Ising network of six spins with a mode that stretches one bond and shortens another

With Pauli matrices X, Y, Z, and no cut-off on the quanta, whose energy is the unit,
H = h + a†a + gV(a + a†), g = 0.8,
h = X₁ + X₂ + X₃ + X₄ + X₅ + X₆ − 0.5(Z₁Z₂ + Z₂Z₃ + Z₂Z₄ + Z₂Z₅ + Z₂Z₆ + Z₃Z₄ + Z₃Z₆ + Z₄Z₅ + Z₅Z₆),
V = Z₃Z₆ − Z₅Z₆.
Enclose the lowest energy E.

Bounds are rounded outwards (lower ones down, upper ones up). Gaps come from the printed numbers.

h has the lowest level −6.9117. With |A|² = A†A, dropping |a + gV|² leaves h − 0.64V² ≥ −8.087, where
V² = 2 − 2Z₃Z₅.
The bound ignores the commutators
C = [h, V] = −2i(Y₃Z₆ + Z₃Y₆ − Y₅Z₆ − Z₅Y₆),
D = [V, C] = −4(X₃ + X₅) − 8X₆ + 8Z₃Z₅X₆,
C†C = 16 − 8(Y₃Y₅ + Z₃Z₅ − X₃X₆ − X₅X₆).

Eigenstates have ⟨[H, Va]⟩ = ⟨(C − V)a − gV²⟩ = 0. Adding cg times this and its adjoint turns the square into |a + g(1 − c)V − gcC|², and leaves h − g²[(1 + c²)V² − c(1 − c)D + c²C†C]. Its lowest level, a lower bound on E for any c, is at least −7.640 at c = 0.05, −7.369 at 0.1, −7.262 at 0.15, −7.326 at 0.2 and −8.113 at 0.25 (near the best of eleven values tried, 20 ms in all). For c = 0.15 the operator is
h − 0.6544V² + 0.0816D − 0.0144C†C = −1.5392 + X₁ + X₂ + X₄ + 0.6736(X₃ + X₅) + 0.3472X₆ − 0.5(Z₁Z₂ + Z₂Z₃ + Z₂Z₄ + Z₂Z₅ + Z₂Z₆ + Z₃Z₄ + Z₃Z₆ + Z₄Z₅ + Z₅Z₆) + 0.1152(Y₃Y₅ − X₃X₆ − X₅X₆) + 1.424Z₃Z₅ + 0.6528Z₃Z₅X₆.

The adiabatic bound works with the coordinate q = (a + a†)/2 instead. The zero-point energy of an oscillator of frequency κ gives a†a ≥ (1 − κ²)q² − (1 − κ)/2, and what is left can be minimized at each q. The lowest level of h + 1.6qV is concave in q, so it lies above its chords, and its slope is at most 3.2 in size. At q = 0, ±0.25, …, ±2 it is at least −6.912, −6.952, −7.082, −7.324, −7.701, −8.205, −8.805, −9.469, −10.172. With κ = 0.4 the worst piece is −4.821 − 2.656q + 0.84q² − 0.3, at q ≈ 1.581, so E ≥ −7.221. A finer and wider grid gives −7.216 at κ = 0.4, and a coherent state at q = 0 gives E ≤ −6.911.

Ritz gives −7.049 with 1 quantum, −7.092 with 2, −7.1217 with 4 and −7.127241 with 8. From below, E ≥ x if every 64×64 pivot Fₙ = h + n − x − (n + 1)g²VFₙ₊₁⁻¹V is positive, where a completed square shows Fₙ ≥ n/2 for large n. With that and Ritz at 24 quanta, E is in [−7.1272788, −7.1272787] (0.1 s). Relative to the shift from h's level (≈ 0.216) the gaps are 444% (square), 62% (commutator) and 41% (adiabatic).

uncertified means | h | V² | D | C†C
lowest level at c = 0 | −6.43 | 2.60 | 16.83 | 28.04
at c = 0.15 | −6.72 | 1.91 | 13.29 | 25.76
Ritz state, with ⟨a†a⟩ ≈ 0.23 | −6.51 | 1.74 | 10.61 | 25.92

As g varies, with the lower bounds on the left:
g | square | commutator (c) | adiabatic (κ) | E | coherent state
0.2 | −6.958 | −6.927 (0.15) | −6.927 (0.97) | [−6.920, −6.919] | −6.911
0.4 | −7.115 | −6.976 (0.15) | −6.972 (0.88) | [−6.947, −6.946] | −6.911
0.6 | −7.451 | −7.073 (0.15) | −7.062 (0.7) | [−7.002, −7.001] | −6.911
0.8 | −8.087 | −7.262 (0.15) | −7.216 (0.4) | [−7.128, −7.127] | −6.911
1.2 | −10.632 | −9.511 (0.05) | −9.764 (0.05) | [−9.294, −9.293] | −9.273
1.6 | −14.820 | −13.888 (0.03) | −14.135 (0) | [−13.638, −13.637] | −13.631